A particle in a polyiamond of 40 triangles

·· ·· ·· ·· ▲A ▼B ▲C ·· ·· ·· ··
▼D ▲E ▼F ▲G ▼H ▲I ▼J ▲K ·· ▲L ··
▲M ▼N ▲O ▼P ▲Q ▼R ▲S ▼T ▲U ▼V ··
▼W ▲X ▼Y ▲Z ▼a ▲b ▼c ▲d ▼e ▲f ▼g
·· ·· ·· ▼h ▲i ▼j ▲k ▼l ▲m ▼n ··

These equilateral triangles of side 1 are joined along their common edges. Bound the lowest eigenvalue λ₁ of the continuum −∇² with hard walls. Then enclose the next levels.

Bounds are rounded outwards (lower ones down, upper ones up), and the tabulated levels μ are rounded down. Gaps and ratios come from the printed bounds.

The area is 10√3, so Faber–Krahn gives λ₁ ≥ 1.048. Along the three lattice directions, chord lengths ℓ are at most (6, 5, 4) in c, d and e; (5, 5, 4) in R, S, T and U; (6, 4, 4) in Y, Z, a and b. Each chord costs at least π²/ℓ², |∇ψ|² is 2/3 of the three squared derivatives' sum, and no triangle, listed or not, has a smaller Σ1/ℓ² than the first, so λ₁ ≥ (2π²/3)(1/36 + 1/25 + 1/16) ≥ 0.8571.

Crouzeix–Raviart functions are linear on each triangle and match only at edge midpoints. Their lowest level μ obeys μu = 16u − 4s, where s sums u over the other edges of an edge's two triangles. By Collatz–Wielandt, the largest s/u for any positive u on the 50 inner edges bounds μ from below:

edge | u | s | s/u ≤
AB | 13 | 35 + 11 = 46 | 3.539
AH | 35 | 13 + 55 + 61 = 129 | 3.686
BC | 11 | 13 + 27 = 40 | 3.637
CJ | 27 | 11 + 55 + 34 = 100 | 3.704
DE | 15 | 23 + 30 = 53 | 3.534
EF | 23 | 15 + 30 + 40 = 85 | 3.696
EN | 30 | 15 + 23 + 24 + 49 = 111 | 3.700
FG | 40 | 23 + 55 + 68 = 146 | 3.650
GH | 55 | 35 + 40 + 68 + 61 = 204 | 3.710
GP | 68 | 40 + 55 + 70 + 87 = 252 | 3.706
HI | 61 | 35 + 55 + 55 + 81 = 226 | 3.705
IJ | 55 | 27 + 61 + 81 + 34 = 203 | 3.691
IR | 81 | 61 + 55 + 94 + 90 = 300 | 3.704
JK | 34 | 27 + 55 + 43 = 125 | 3.677
KT | 43 | 34 + 73 + 52 = 159 | 3.698
LV | 8 | 29 | 3.625
MN | 24 | 30 + 10 + 49 = 89 | 3.709
MW | 10 | 24 + 12 = 36 | 3.600
NO | 49 | 30 + 24 + 70 + 56 = 180 | 3.674
OP | 70 | 68 + 49 + 56 + 87 = 260 | 3.715
OY | 56 | 49 + 70 + 33 + 54 = 206 | 3.679
PQ | 87 | 68 + 70 + 94 + 91 = 323 | 3.713
QR | 94 | 81 + 87 + 91 + 90 = 349 | 3.713
Qa | 91 | 87 + 94 + 72 + 83 = 336 | 3.693
RS | 90 | 81 + 94 + 73 + 86 = 334 | 3.712
ST | 73 | 43 + 90 + 86 + 52 = 271 | 3.713
Sc | 86 | 90 + 73 + 82 + 74 = 319 | 3.710
TU | 52 | 43 + 73 + 29 + 47 = 192 | 3.693
UV | 29 | 8 + 52 + 47 = 107 | 3.690
Ue | 47 | 52 + 29 + 56 + 37 = 174 | 3.703
WX | 12 | 10 + 33 = 43 | 3.584
XY | 33 | 56 + 12 + 54 = 122 | 3.697
YZ | 54 | 56 + 33 + 72 + 39 = 200 | 3.704
Za | 72 | 91 + 54 + 39 + 83 = 267 | 3.709
Zh | 39 | 54 + 72 + 19 = 145 | 3.718
ab | 83 | 91 + 72 + 82 + 62 = 307 | 3.699
bc | 82 | 86 + 83 + 62 + 74 = 305 | 3.720
bj | 62 | 83 + 82 + 31 + 34 = 230 | 3.710
cd | 74 | 86 + 82 + 56 + 50 = 274 | 3.703
de | 56 | 47 + 74 + 50 + 37 = 208 | 3.715
dl | 50 | 74 + 56 + 30 + 25 = 185 | 3.700
ef | 37 | 47 + 56 + 15 + 18 = 136 | 3.676
fg | 15 | 37 + 18 = 55 | 3.667
fn | 18 | 37 + 15 + 12 = 64 | 3.556
hi | 19 | 39 + 31 = 70 | 3.685
ij | 31 | 62 + 19 + 34 = 115 | 3.710
jk | 34 | 62 + 31 + 30 = 123 | 3.618
kl | 30 | 50 + 34 + 25 = 109 | 3.634
lm | 25 | 50 + 30 + 12 = 92 | 3.680
mn | 12 | 18 + 25 = 43 | 3.584

So μ ≥ 16 − 4×305/82 = 46/41, from bc. Liu's bound 1/λ₁ ≤ 1/μ + (0.1893h)² allows for what such functions miss on triangles of side h. With h = 1 it gives λ₁ ≥ 1.078. From above, take a continuous piecewise linear ψ with these values on the lattice with h = 1/2, where dots lie on the wall:

                     ·   ·   ·
                   ·   3   3   ·
 ·   ·   ·   ·   ·   6   7   5   ·       ·
   ·   2   4   7  10  12  11   7   ·   ·   ·
     ·   5  10  14  16  17  14   8   ·   1   ·
   ·   4   9  14  18  20  19  14   8   3   ·
 ·   2   6  11  16  19  20  18  13   7   ·   ·   ·
   ·   3   5  10  15  17  17  15  10   5   1   ·
     ·   ·   ·   7  12  13  12  10   6   3   ·
               ·   5   7   7   6   4   2   ·
                 ·   ·   ·   ·   ·   ·   ·

With Σψ² = 7223 and Σψψ′ = 19874 over neighbouring pairs, λ₁ ≤ 32(21669 − 19874)/(21669 + 19874) ≤ 1.383. On finer meshes, the same two methods give:

h | edges | μ | lower | upper | gap/upper | time
1/2 | 220 | 1.2659 | 1.251 | 1.373 | 8.9% | 10 ms
1/4 | 920 | 1.293 | 1.289 | 1.331 | 3.2% | 20 ms
1/8 | 3760 | 1.303 | 1.302 | 1.317 | 1.1% | 60 ms
1/16 | 15200 | 1.30689 | 1.3066 | 1.3121 | 0.42% | 1.2 s (also bounding λ₂ to λ₉)

The finest mesh also proves λ₂ ≥ ρ = 2.75. For a normalized trial state u of energy Λ < ρ and a field σ with div σ = −Λu, let η² = ∫|σ − ∇u|². Lehmann–Goerisch gives 1/λ₁ ≤ 1/Λ + ρη²/(Λ²(ρ − Λ)).

degree | triangles | η² | lower | upper Λ | gap/upper | time
2 | 160 | 0.0094 | 1.298 | 1.3161 | 1.4% | 20 ms
4 | 160 | 0.0022 | 1.3065 | 1.31071 | 0.32% | 30 ms
2 | 276, graded | 0.00134 | 1.3079 | 1.31053 | 0.20% | 20 ms
4 | 392, graded | 1.1×10⁻⁵ | 1.309312 | 1.309333 | 0.0016% | 70 ms

With λ₆ ≥ 6.8 and five trial states of degree 4, the matrix form of the same bound gives:

level | Liu, h = 1/16 | lower | upper | upper over λ₁'s
2 | 2.753 | 2.76161 | 2.76172 | 2.11
3 | 3.598 | 3.60349 | 3.60354 | 2.75
4 | 4.586 | 4.60054 | 4.60085 | 3.51
5 | 5.998 | 6.01378 | 6.01450 | 4.59